Lehmann's and Ritz's bounds from two functions for a quadratic-plus-sextic potential in two dimensions

(a) A particle in two dimensions has H = −∇² + V with V = r⁶/5 + r²/2 (ħ²/2m = 1). E₀ < E₁ < … are its levels among radial states. Enclose E₀ and E₁ with 2 × 2 matrices.
(b) As in (a), with V = r⁶/5 + r².

Bounds, including those on roots, are rounded outwards (lower ones down, upper ones up). Percentage gaps come from the rounded numbers as printed.

(a) Here ∇²ψ = ψ″ + ψ′/r, with weight r.

The harmonic potential V₀ = 4r² has levels eₙ = 2(4n + 2). Since
  V − V₀ + 17/3 = r⁶/5 − 7r²/2 + 17/3 = (1/5)r²(r² − 5/2)² + (r² − 19/8)² + 5/192 ≥ 0
min–max gives E₂ ≥ 20 − 17/3 = 43/3.

Put K = H − 43/3, and take χ₁ = φ = e^(−r²) and χ₂ = r²φ. Then Kχ₁ = (r⁶/5 − 7r²/2 − 31/3)φ and Kχ₂ = (r⁸/5 − 7r⁴/2 − 7r²/3 − 4)φ. Averaging over the normalized φ², ⟨rⁿ⁺²⟩/⟨rⁿ⟩ = (n + 2)/4, so ⟨r²⟩ = 1/2, ⟨r⁴⟩ = 1/2, ⟨r⁶⟩ = 3/4, ⟨r⁸⟩ = 3/2, ⟨r¹⁰⟩ = 15/4, ⟨r¹²⟩ = 45/4, ⟨r¹⁴⟩ = 315/8 and ⟨r¹⁶⟩ = 315/2. Then
  A₁₁ = (χ₁, Kχ₁) = ⟨r⁶/5 − 7r²/2 − 31/3⟩ = 3/20 − 7/4 − 31/3 = −179/15
  A₁₂ = (χ₁, Kχ₂) = ⟨r⁸/5 − 7r⁴/2 − 7r²/3 − 4⟩ = 3/10 − 7/4 − 7/6 − 4 = −397/60
  A₂₂ = (χ₂, Kχ₂) = ⟨r¹⁰/5 − 7r⁶/2 − 7r⁴/3 − 4r²⟩ = 3/4 − 21/8 − 7/6 − 2 = −121/24
  B₁₁ = (Kχ₁, Kχ₁) = ⟨r¹²/25 − 7r⁸/5 − 62r⁶/15 + 49r⁴/4 + 217r²/3 + 961/9⟩ = 9/20 − 21/10 − 31/10 + 49/8 + 217/6 + 961/9 = 10391/72
  B₁₂ = (Kχ₁, Kχ₂) = ⟨r¹⁴/25 − 7r¹⁰/5 − 38r⁸/15 + 229r⁶/20 + 133r⁴/3 + 343r²/9 + 124/3⟩ = 63/40 − 21/4 − 19/5 + 687/80 + 133/6 + 343/18 + 124/3 = 60241/720
  B₂₂ = (Kχ₂, Kχ₂) = ⟨r¹⁶/25 − 7r¹²/5 − 14r¹⁰/15 + 213r⁸/20 + 49r⁶/3 + 301r⁴/9 + 56r²/3 + 16⟩ = 63/10 − 63/4 − 7/2 + 639/40 + 49/4 + 301/18 + 28/3 + 16 = 20639/360
and the overlaps are S = [[1, 1/2], [1/2, 1/2]]. A is negative definite, with determinant 58981/3600.

Write E = 43/3 − s. Ritz's det(A + sS) = 0 is 900s² − 15810s + 58981 = 0, with roots of at least 12.191 and 5.375. Lehmann's det(B + sA) = 0 is 8493264s² − 157877628s + 660218899 = 0, with roots of at most 12.236 and 6.354. The latter is Ritz's method for 1/K on the vectors Kχ, and gives lower bounds on E₀ and E₁, since K has no third negative level.

So 2.097 ≤ E₀ ≤ 2.143 and 7.979 ≤ E₁ ≤ 8.959, gaps of 0.70% and 15% of the numerical spacing. The uncertified numerical values are 2.1264 and 8.7124.

(b) The harmonic potential V₀ = 4r² has levels eₙ = 2(4n + 2). Since
  V − V₀ + 9/2 = r⁶/5 − 3r² + 9/2 = (r² − 9/4)²(r²/5 + 71/80) + (1/80)(r² − 3/4)² ≥ 0
min–max gives E₂ ≥ 20 − 9/2 = 31/2.

Put K = H − 31/2, and take χ₁ = φ = e^(−r²) and χ₂ = r²φ. Then Kχ₁ = (r⁶/5 − 3r² − 23/2)φ and Kχ₂ = (r⁸/5 − 3r⁴ − 7r²/2 − 4)φ. Averaging over the normalized φ², ⟨rⁿ⁺²⟩/⟨rⁿ⟩ = (n + 2)/4, so ⟨r²⟩ = 1/2, ⟨r⁴⟩ = 1/2, ⟨r⁶⟩ = 3/4, ⟨r⁸⟩ = 3/2, ⟨r¹⁰⟩ = 15/4, ⟨r¹²⟩ = 45/4, ⟨r¹⁴⟩ = 315/8 and ⟨r¹⁶⟩ = 315/2. Then
  A₁₁ = (χ₁, Kχ₁) = ⟨r⁶/5 − 3r² − 23/2⟩ = 3/20 − 3/2 − 23/2 = −257/20
  A₁₂ = (χ₁, Kχ₂) = ⟨r⁸/5 − 3r⁴ − 7r²/2 − 4⟩ = 3/10 − 3/2 − 7/4 − 4 = −139/20
  A₂₂ = (χ₂, Kχ₂) = ⟨r¹⁰/5 − 3r⁶ − 7r⁴/2 − 4r²⟩ = 3/4 − 9/4 − 7/4 − 2 = −21/4
  B₁₁ = (Kχ₁, Kχ₁) = ⟨r¹²/25 − 6r⁸/5 − 23r⁶/5 + 9r⁴ + 69r² + 529/4⟩ = 9/20 − 9/5 − 69/20 + 9/2 + 69/2 + 529/4 = 3329/20
  B₁₂ = (Kχ₁, Kχ₂) = ⟨r¹⁴/25 − 6r¹⁰/5 − 3r⁸ + 41r⁶/5 + 45r⁴ + 209r²/4 + 46⟩ = 63/40 − 9/2 − 9/2 + 123/20 + 45/2 + 209/8 + 46 = 1867/20
  B₂₂ = (Kχ₂, Kχ₂) = ⟨r¹⁶/25 − 6r¹²/5 − 7r¹⁰/5 + 37r⁸/5 + 21r⁶ + 145r⁴/4 + 28r² + 16⟩ = 63/10 − 27/2 − 21/4 + 111/10 + 63/4 + 145/8 + 14 + 16 = 2501/40
and the overlaps are S = [[1, 1/2], [1/2, 1/2]]. A is negative definite, with determinant 479/25.

Write E = 31/2 − s. Ritz's det(A + sS) = 0 is 50s² − 945s + 3832 = 0, with roots of at least 13.008 and 5.891. Lehmann's det(B + sA) = 0 is 15328s² − 303795s + 1354451 = 0, with roots of at most 13.047 and 6.773.

So 2.453 ≤ E₀ ≤ 2.492 and 8.727 ≤ E₁ ≤ 9.609, gaps of 0.56% and 13% of the numerical spacing. The uncertified numerical values are 2.4754 and 9.4196.